Lowest level of a quantum-well structure with 200 meV barriers

In this cross-section the outer rectangles reach to infinity. The inner columns are 6, 8 and 5 nm wide, and the inner rows, from the top, 6, 8 and 8 nm high.

  1    2   [3]   4    5
  6   [7]  [8]  [9]  10
[11] [12] [13] [14] [15]
 16   17  [18] [19]  20
 21   22   23   24   25

Brackets mark the well material, with V = 0 and effective mass m = 0.1. Elsewhere V = 200 meV and m = 0.1. Bound the lowest level E of −∇·c∇ + V in the plane, where c = (38.1/m) meV·nm², and its binding energy below the continuum of the quantum wells. Where is the coarse lower bound's slack?

Bounds, including those on the binding energy, are rounded outwards (lower ones down, upper ones up). Gaps and binding energies come from the printed bounds.

In meV and nm, c = 381.0 throughout. Motion along any one column or row costs at least that line's one-dimensional lowest level ε.

line | well widths | ε ≥
column 1, 6, 11, 16, 21 | 8 nm | 32
column 2, 7, 12, 17, 22 | 14 nm | 13.3
column 3, 8, 13, 18, 23 | unbounded | 0
column 4, 9, 14, 19, 24 | 22 nm | 6.1
column 5, 10, 15, 20, 25 | 8 nm | 32
row 1, 2, 3, 4, 5 | 8 nm | 32
row 6, 7, 8, 9, 10 | 19 nm | 7.9
row 11, 12, 13, 14, 15 | unbounded | 0
row 16, 17, 18, 19, 20 | 13 nm | 15
row 21, 22, 23, 24, 25 | no well | 200

The outermost lines put the continuum's edge between 32.0016 and 32.0017. With ε as the potential along the other axis, and c throughout, the adiabatic bound is E ≥ 9.0 by columns and 9.4 by rows. Hard walls around a 19×14 nm rectangle give E ≤ 381.0×557π²/70756 ≤ 29.7, already a bound state.

Hersch's method gives each shared border its own number p, and adds p∫ψ² over that border to the energy on one side and −p∫ψ² on the other, which changes nothing in total. Each rectangle then separates into intervals with these Robin coefficients at their ends (c∂ψ/∂n + pψ = 0), and E is at least the lowest rectangle's level. The table gives each interval's two coefficients and its ground state, with rounded constants and coordinates measured within the rectangle, and adds up the exact levels, each rounded down.

rectangle | x ends: ground state | y ends: ground state | level ≥
1 | (open, −178): exp(0.467x) | (−199, open): exp(−0.522y) | 200 − 83.2 − 104.0 = 12.8
2 | (178, −185): cosh(0.486x + 2.0) | (−192, open): exp(−0.504y) | 200 − 89.9 − 96.8 = 13.3
3 | (185, 192): sin(0.268(8−x) + 0.49) | (−74, open): exp(−0.194y) | 27.4 − 14.4 = 13.0
4 | (−192, 210): sinh(0.504(5−x) + 1.5) | (−185, open): exp(−0.486y) | 200 − 96.7 − 89.9 = 13.4
5 | (−210, open): exp(−0.551x) | (−164, open): exp(−0.430y) | 200 − 115.8 − 70.6 = 13.6
6 | (open, −216): exp(0.567x) | (−156, 199): sinh(0.409(6−y) + 1.1) | 200 − 122.5 − 63.7 = 13.8
7 | (216, −36): sin(0.113x + 0.20) | (−24, 192): sin(0.147(6−y) + 0.28) | 4.8 + 8.2 = 13.0
8 | (36, 38): cos(0.146x − 0.57) | (−17, 74): sin(0.112(6−y) + 0.52) | 8.1 + 4.7 = 12.8
9 | (−38, 198): sin(0.137(5−x) + 0.26) | (−31, 185): sin(0.123(6−y) + 0.25) | 7.1 + 5.7 = 12.8
10 | (−198, open): exp(−0.520x) | (−179, 164): cosh(0.470(6−y) + 1.6) | 200 − 102.9 − 84.2 = 12.9
11 | (open, −76): exp(0.199x) | (266, 156): sin(0.273y + 0.37) | −15.2 + 28.3 = 13.1
12 | (76, −38): sinh(0.0523x + 0.27) | (193, 24): sin(0.191y + 0.36) | −1.1 + 13.9 = 12.8
13 | (38, 21): cos(0.131x − 0.65) | (42, 17): cos(0.130y − 0.70) | 6.5 + 6.3 = 12.8
14 | (−21, 72): sin(0.115(5−x) + 0.55) | (40, 31): cos(0.143y − 0.63) | 5.0 + 7.8 = 12.8
15 | (−72, open): exp(−0.189x) | (179, 179): sin(0.265y + 0.51) | −13.7 + 26.6 = 12.9
16 | (open, −16): exp(0.0420x) | (234, −266): cosh(0.698y + 1.4) | 200 − 0.7 − 185.8 = 13.5
17 | (16, −183): cosh(0.483x + 0.087) | (64, −193): cosh(0.507y + 0.34) | 200 − 88.9 − 97.9 = 13.2
18 | (183, 23): sin(0.188x + 0.37) | (277, −42): sinh(0.0340y + 0.047) | 13.5 − 0.5 = 13.0
19 | (−23, 198): sin(0.183(5−x) + 0.34) | (277, −40): sin(0.0231y + 0.032) | 12.7 + 0.2 = 12.9
20 | (−198, open): exp(−0.520x) | (72, −179): cosh(0.470y + 0.43) | 200 − 102.9 − 84.2 = 12.9
21 | (open, −127): exp(0.333x) | (open, −234): exp(0.614y) | 200 − 42.4 − 143.8 = 13.8
22 | (127, −259): cosh(0.680x + 0.54) | (open, −64): exp(0.168y) | 200 − 176.2 − 10.8 = 13.0
23 | (259, 22): sin(0.197x + 0.28) | (open, −277): exp(0.727y) | 200 + 14.7 − 201.4 = 13.3
24 | (−22, 257): sin(0.200(5−x) + 0.29) | (open, −277): exp(0.727y) | 200 + 15.2 − 201.4 = 13.8
25 | (−257, open): exp(−0.675x) | (open, −72): exp(0.189y) | 200 − 173.4 − 13.7 = 12.9

Hence E ≥ 12.8, set by rectangles 1, 8, 9, 12, 13 and 14. Subdividing tightens this. Each row below uses the optimal p on its grid for the lower bound, and Rayleigh–Ritz with piecewise biquadratic functions for the upper one. Those end in exponential tails.

parts per inner side | per open side | numbers p | lower | upper | gap/binding | time
1 | 1 | 40 | 12.95 | 14.11 | 6.3% | 9 ms
2 | 2 | 180 | 13.28 | 13.56 | 1.5% | 30 ms
4 | 4 | 760 | 13.433 | 13.508 | 0.41% | 80 ms
8 | 8 | 3120 | 13.484 | 13.504 | 0.11% | 0.4 s
16 | 17 | 13284 | 13.4984 | 13.5034 | 0.027% | 2.2 s

It binds by 18.4982 to 18.5033 meV (the table divides by the first), where the adiabatic bound allows 22.7 and the certificate 19.3.

With undivided rectangles, the best p makes all 25 levels equal, and their Lagrange multipliers act as probabilities. On the best trial state the 25 inequalities have a total slack of 13.5034 − 12.95 ≈ 0.55. The shares, uncertified, are:

rectangle | multiplier | trial probability | slack
13 | 32.5% | 34.1% | 13.6%
8 | 16.3% | 16.6% | 7.6%
14 | 12.9% | 13.1% | 6.9%
12 | 9.2% | 8.8% | 8.6%
18 | 8.1% | 7.9% | 6.9%
7 | 4.6% | 4.3% | 4.5%
9 | 4.0% | 4.1% | 5.7%
19 | 3.7% | 3.4% | 2.4%
15 | 3.3% | 2.8% | 5.2%
3 | 3.1% | 2.6% | 4.4%
11 | 1.4% | 1.1% | 2.2%
17 | 0.2% | 0.3% | 8.6%
10 | 0.2% | 0.2% | 5.7%
20 | 0.2% | 0.2% | 5.8%
2 | 0.1% | 0.2% | 4.5%
4 | 0.1% | 0.1% | 3.9%
6 | 0.1% | 0.1% | 3.0%
the other eight together | 0.1% | 0.1% | 0.5%
sum as rounded | 100.1% | 100.0% | 100.0%